Weighted clusters for the spin-1 bilinear-biquadratic model on the simple cubic lattice, b = 0.8

Spins 1 sit on the infinite simple cubic lattice. Its 3D cell has one site (A), and A(1,0,0) is A shifted by (1,0,0) cells. Each cell's three bonds are equivalent, with J = 1: A–A(1,0,0), A–A(0,1,0), A–A(0,0,1).
H = Σ J [Sᵢ·Sⱼ + b (Sᵢ·Sⱼ)²] counts each bond once, with b = 0.8 and ħ = 1. Bound the ground-state energy per site, e.

Bounds are rounded outwards (lower ones down, upper ones up), and a tiny safety margin can shift even round values. Gaps and percentages come from the printed numbers.

Let c be the mean of ⟨S·S⟩ over the bonds and q that of ⟨(S·S)²⟩ over the bonds. Then e = 3c + 2.4 q. One bond has S·S = −2, −1, 1 at total spin 0, 1, 2, with levels 1.2, −0.2, 1.8. Term by term, e ≥ −3 × 0.2 = −0.6000.

Any state bounds e from above. These repeat a unit along the given cell vectors, perhaps with commuting or disjoint gates on top, so that interval arithmetic can evaluate them on the infinite lattice.
optimized unit | repeated by | e ≤
two unentangled spins | (1,1,0) (1,0,1) (0,1,1) | 1.8 + 10⁻⁶
one 8-site cluster | (2,0,0) (0,2,0) (0,0,2) | 1.6971
one 8-site cluster joined by two 3-site and one 2-site gate | (2,0,0) (0,2,0) (0,0,2) | 1.6470

For Anderson's cluster bound, spread one cell's total couplings, 3 for c and 2.4 for q, over the matching terms in a cluster, to make an operator W. Averaged over its symmetry copies, ⟨W⟩ = e in the ground state, so e ≥ λ for its lowest eigenvalue λ. The weights can be tuned, and other terms added with weights that cancel over equivalent places, since neither changes that average. These are six of 21 clusters tried with tuned weights, each the best trade-off of bound and simplicity in its size range, except V, picked as a weaker contrast:
I, a square: A, A(1,0,0), A(1,1,0), A(0,1,0)
II, A with four of its six neighbours: A, A(0,1,0), A(0,−1,0), A(0,0,1), A(0,0,−1)
III, A with its six neighbours: A, A(1,0,0), A(−1,0,0), A(0,1,0), A(0,−1,0), A(0,0,1), A(0,0,−1)
IV, A with its six neighbours and one further site: A, A(−1,0,0), A(1,0,0), A(−2,0,0), A(0,1,0), A(0,−1,0), A(0,0,1), A(0,0,−1)
V, a hexagon with two of its 20 neighbours: A, A(1,0,0), A(1,1,0), A(1,1,1), A(0,1,1), A(0,0,1), A(0,1,0), A(1,0,1)
VI, A with its six neighbours and two further sites: A, A(−1,0,0), A(1,0,0), A(−2,0,0), A(2,0,0), A(0,1,0), A(0,−1,0), A(0,0,1), A(0,0,−1)

The table has certified lower bounds on e, with the number of free weights in brackets. The gap is from a row's best bound to the best trial state's energy, relative to 1.5530, that state's depth below the infinite-temperature energy 3.2.
cluster | sites | bonds | equal weights | tuned weights | added pair terms | added four-site terms | gap | seconds
I | 4 | 4 | 0.6467 | none free | none free | none free | 64% | <0.1
II | 5 | 4 | 0.7865 | none free | none free | none free | 55% | <0.1
III | 7 | 6 | 1.2086 | none free | none free | none free | 28% | 0.1
IV | 8 | 7 | 0.9781 | 1.2091 (6) | 1.2114 (14) | 1.2120 (30) | 28% | 2
V | 8 | 12 | 1.0618 | none free | none free | none free | 38% | 0.1
VI | 9 | 8 | 0.8062 | 1.2093 (4) | 1.2128 (10) | not run | 28% | 2
On VI, tuned weights close 48% of the gap from 0.8062 and added pair terms 0.42%. The 7 sites of III beat the 8 of V by 0.1468.

Number the sites of III from 1 to 7. Equal weights put 0.5 for c on 1–2, 1–3, 1–4, 1–5, 1–6, 1–7; 0.4 for q on 1–2, 1–3, 1–4, 1–5, 1–6, 1–7. For total Sᶻ = 2, 3, 4, 5, 6, W's lowest levels are 1.2087, 1.2087, 1.2087, 1.4272, 1.9000, and no other sector goes below the least of them. Interval Cholesky factorization proves W ≥ 1.2086, so e ≥ 1.2086.

The best lower bound is the table's entry for VI with added pair terms, whose certificate isn't printed. So 1.2128 ≤ e ≤ 1.6470, which is 0.1530 to 0.5872 below the unentangled state's 1.8. Diagonalizing 12 sites with periods (2,−1,−1) (1,2,0) (1,0,2) gives an uncertified 1.3676.
uncertified mean | optimum of cluster VI | best trial state | difference × coefficient in e
c | −0.7160 | −0.9910 | −0.8250
q | 1.4003 | 1.9250 | 1.2593
The last column adds up to 0.4343, which differs from cluster VI's gap of 0.4342 owing to rounding.

Retuning cluster IV, without added terms, at other values of b gives these bounds, beside its uncertified means:
b | e ≥ | c | q
0.2 | −2.2038 | −1.16 | 2.14
0.4 | −0.9402 | −1.14 | 2.07
0.6 | 0.2750 | −1.09 | 1.97
1 | 1.9999 | −0.45 | 1.12
1.2 | 2.6104 | −0.35 | 1.01
1.6 | 3.8220 | −0.34 | 1.01
Used as a trial state at another b, the original ground state has energy e + (3q)(b − 0.8), which can't be below that row's bound. Since e ≤ 1.6470, b = 0.2 gives q ≤ (−2.2038 − 1.6470)/(−1.8) ≤ 2.140.